Bounds on the lowest ²Σ⁺ and ⁴Σ⁺ levels of BHe₂⁶⁺ (line, R = 0.8 bohr)

Three electrons move in the continuum around fixed nuclei: B, He(1) and He(2) lie on a line in that order, with spacing R, where R = 0.8. In atomic units Ĥ = h₁ + h₂ + h₃ + 1/r₁₂ + 1/r₁₃ + 1/r₂₃, with h = −∇²/2 − 5/r_B − 2/r_He(1) − 2/r_He(2). Energies omit the nuclear repulsion, 4/0.8 + 10/0.8 + 10/1.6 = 23.75. The point group is C∞v, of whose rotations about the z axis only multiples of 45° are used to sort the states. In each of the sectors ²Σ⁺ (totally symmetric) and ⁴Σ⁺, the levels are E₀ ≤ E₁ ≤ …, with each multiplet counted once. Enclose E₀.

Bounds are rounded outwards (lower ones and ρ down, upper ones up). Percentage gaps come from the printed numbers.

The simplest bound unites the centres. With the hydrogen-like g_A = −∇²/2 − 9/r_A, h = (5/9)g_B + (2/9)g_He(1) + (2/9)g_He(2), so dropping the repulsion and filling each g's shells gives at least −91.125 for doublets (1s² 2s) and −60.75 for quartets (1s 2s 2p). The states of h below −2.11 are counted by the eigenvalues above 1 of its Birman–Schwinger kernel. Expanding that in 1950 Sturmians, with a bound on the rest, shows that eigenvalue number 28 is at most 0.974, so there are only 27: 9×σ + 5×π + 3×δ + φ. Gaussian orbitals |i⟩ approximate those, and 2×π + 3×σ more allow for correlation. Bounds on their residuals prove h ≥ Σ eᵢ|i⟩⟨i| − 2.11(1 − P), where P projects on all 34. These are the main ones used below, with their radius about the centre of charge, their mean inverse distance from each kind of centre (which shows where they sit) and their e:

orbital | √⟨r²⟩ | ⟨1/r_B⟩ | ⟨1/r_He(1)⟩ | ⟨1/r_He(2)⟩ | e
1σ | 0.611 | 4.94 | 1.32 | 0.64 | −16.328
2σ | 0.708 | 1.35 | 2.55 | 1.40 | −9.440
1π | 0.968 | 1.35 | 1.15 | 0.70 | −6.414
3σ | 1.15 | 1.01 | 1.35 | 2.05 | −6.287
4σ | 1.3 | 1.37 | 0.79 | 0.57 | −5.496
5σ | 1.6 | 0.84 | 1.04 | 0.70 | −4.201
1δ | 1.6 | 0.75 | 0.74 | 0.59 | −3.653
6σ | 2.0 | 0.72 | 0.76 | 0.83 | −3.060
1φ | 2.4 | 0.48 | 0.49 | 0.44 | −2.298

Without repulsion a configuration has its bare energy, the sum of its e. Bazley's projection restores part of the repulsion: by Cauchy–Schwarz, 1/r₁₂ is at least the operator that is (Q r₁₂ Q)⁻¹ on a set Q of orbital pairs and 0 elsewhere. One use of it is to split Ĥ into pairs, as half the sum of hᵢ + hⱼ + 2/rᵢⱼ. Each term is then above −23.714 (³Σ⁺) as a triplet and −27.567 (¹Σ⁺) as a singlet. That gives (3/4)(−23.714 − 27.567) ≥ −38.461 for doublets, which have on average 3/2 pairs of each kind, and (3/2)(−23.714) ≥ −35.571 for quartets, whose three pairs are all triplets. With the three projected repulsions kept together, a state with an electron outside P is only known to lie above the other two electrons' bound plus that electron's −2.11. That is a ceiling on the bounds, at −30.023 − 2.11 = −32.133 for doublets and −24.712 − 2.11 = −26.822 for quartets. With all pairs in Q, the sectors with the lowest bounds are:

sector | lowest configuration | bare | configurations | E₀ ≥
²Σ⁺ | (1σ)² 2σ | −16.328 − 16.328 − 9.440 = −42.096 | 1472 | −37.334
²Π | (1σ)² 1π | −16.328 − 16.328 − 6.414 = −39.070 | 2141 | −34.246
²Δ | (1σ)² 1δ | −16.328 − 16.328 − 3.653 = −36.309 | 1619 | −32.369
²Φ | (1σ)² 1φ | −16.328 − 16.328 − 2.298 = −34.954 | 1131 | ceiling
⁴Σ⁺ | 1σ 2σ 3σ | −16.328 − 9.440 − 6.287 = −32.055 | 592 | −29.255
⁴Π | 1σ 2σ 1π | −16.328 − 9.440 − 6.414 = −32.182 | 994 | −29.132
⁴Δ | 1σ 2σ 1δ | −16.328 − 9.440 − 3.653 = −29.421 | 736 | −27.080
⁴Σ⁻ | 1σ (1π)² | −16.328 − 6.414 − 6.414 = −29.156 | 504 | ceiling
⁴Φ | 1σ 2σ 1φ | −16.328 − 9.440 − 2.298 = −28.066 | 510 | ceiling

The next bare energies in ²Σ⁺ are (1σ)² 3σ at −38.943, (1σ)² 4σ at −38.152 and (1σ)² 5σ at −36.857. The next bare energies in ⁴Σ⁺ are 1σ 2σ 4σ at −31.264, 1σ 2σ 5σ at −29.969 and 1σ 2σ 6σ at −28.828. With Q limited to pairs of the lowest orbitals (37 s in all), the ceiling and the first two levels' bounds are:

orbitals | ²Σ⁺ ceiling | E₀ ≥ | E₁ ≥ | ⁴Σ⁺ ceiling | E₀ ≥ | E₁ ≥
2 | −32.475 | −37.828 | −36.653 | −26.918 | −31.096 | −30.305
4 | −32.468 | −37.820 | −36.646 | −26.918 | −31.096 | −30.305
5 | −32.455 | −37.735 | −35.842 | −26.869 | −30.256 | −29.467
8 | −32.399 | −37.672 | −34.991 | −26.863 | −29.450 | −28.955
13 | −32.393 | −37.658 | −34.977 | −26.860 | −29.421 | −28.685
18 | −32.372 | −37.623 | −34.901 | −26.851 | −29.362 | −28.646
27 | −32.369 | −37.618 | −34.897 | −26.850 | −29.356 | −28.642
30 | −32.326 | −37.545 | −34.796 | −26.835 | −29.294 | −28.616
34 | −32.133 | −37.334 | −34.583 | −26.822 | −29.255 | −28.555

For a normalized ψ of K symmetrized correlated Gaussians, λ = ⟨Ĥ⟩ is an upper bound and r = (Ĥ − λ)ψ is the residual. If λ < ρ ≤ E₁, then (Ĥ − E₀)(Ĥ − ρ) ≥ 0, which gives Temple's E₀ ≥ λ − ‖r‖²/(ρ − λ). Even with half its kinetic energy, h is certified to stay above −32. So with T the electrons' kinetic energy and any s > 0, Ĥ + c ≥ (T + s)/2 for c = 96 + s/2. Dividing the product by Ĥ + c discounts the residual's short wavelengths, and gives the weighted bound E₀ ≥ λ − μ(ρ + c)/(ρ − λ) for a certified μ ≥ 2⟨r|(T + s)⁻¹|r⟩. Both norms are rounded up far enough to cover the rounding of λ.

²Σ⁺ has ρ = −34.59, s = 20 and c = 106:

K | λ | ‖r‖² | μ | Temple's bound | weighted bound | seconds
4 | −36.476 | 217 | 0.610 | −151.6 | −59.573 | 0.2
8 | −36.736 | 116 | 0.296 | −90.8 | −46.586 | 0.5
16 | −36.895 | 117 | 0.141 | −87.7 | −41.264 | 1.1
32 | −36.950 | 69.6 | 0.0520 | −66.5 | −38.524 | 3.3
64 | −36.969 | 35.4 | 0.0114 | −51.9 | −37.312 | 12
128 | −36.9742 | 20.0 | 0.00278 | −45.37 | −37.0575 | 41
256 | −36.9752 | 9.69 | 0.000520 | −41.04 | −36.9908 | 160

In the last row ρ − λ = 2.3852, so the weighted bound subtracts 0.000520·71.41/2.3852 ≤ 0.0156.

In ⁴Σ⁺, Lehmann's matrix form of both bounds treats two Ritz functions together, which only needs ρ ≤ E₂. Bazley's bound on that level is −27.553. With ρ = −27.553, s = 20 and c = 106, the bounds on E₀ are:

K | λ₀ | λ₁ | unweighted bound | weighted bound | seconds
16 | −28.864 | −28.287 | −171.3 | −49.637 | 1.3
32 | −29.057 | −28.421 | −109.8 | −37.595 | 3.2
64 | −29.134 | −28.476 | −78.1 | −31.827 | 11
128 | −29.159 | −28.490 | −60.7 | −29.795 | 42
256 | −29.164 | −28.494 | −44.4 | −29.334 | 170

Here are the lower bounds together. In brackets is each one's gap to the best upper bound, relative to the ionization energy (the ion's ground energy, from a separate trial function, less this level's upper bound: −29.730 + 36.975 = 7.245 for ²Σ⁺) and the mean electron repulsion (2.791 for ⁴Σ⁺).

method | ²Σ⁺ | ⁴Σ⁺
united centres | −91.125 (747%) | −60.75 (1132%)
bare | −42.096 (71%) | −32.055 (104%)
pairs | −38.461 (21%) | −35.571 (230%)
Bazley, 34 orbitals | −37.334 (5.0%) | −29.255 (3.3%)
Temple | −41.04 (56%) | −44.4 (546%)
weighted | −36.9908 (0.22%) | −29.334 (6.1%)
E₀ ∈ | [−36.9908, −36.9752] | [−29.255, −29.164]

⁴Σ⁺ − ²Σ⁺ is in [7.7202, 7.8268], and the first row whose bound on ⁴Σ⁺ proves that order is "bare". Adding 23.75 for the centres puts ²Σ⁺ above −13.241, at least 10.731 above separated ground-state B³⁺ + He⁺ + He²⁺ (at most −(5 − 5/16)² − 2 ≤ −23.972, by a screened 1s² trial function). Adding 23.75 for the centres puts ⁴Σ⁺ above −5.505, at least 10.995 above separated ground-state B⁴⁺ + He⁺ + He⁺ (−25/2 − 2 − 2 = −16.5). The lowest doublet is ²Σ⁺, as the same methods give ²Π ≥ −34.246, ²Δ ≥ −32.369 and at least −32.133 in every other sector. The lowest quartet is ⁴Σ⁺, as the same methods give ⁴Π ≥ −29.132, ⁴Δ ≥ −27.080 and at least −26.822 in every other sector. The last trial functions have these means, which are not bounds (Σ runs over the electrons or their pairs, and equivalent centres are averaged):

state | kinetic energy | r₁₂ | Σ1/rᵢⱼ | Σ1/r_B | Σ1/r_He(1) | Σ1/r_He(2)
²Σ⁺ | 25.877 | 0.955 | 4.778 | 10.374 | 4.908 | 2.972
⁴Σ⁺ | 21.846 | 1.31 | 2.791 | 7.119 | 5.050 | 4.053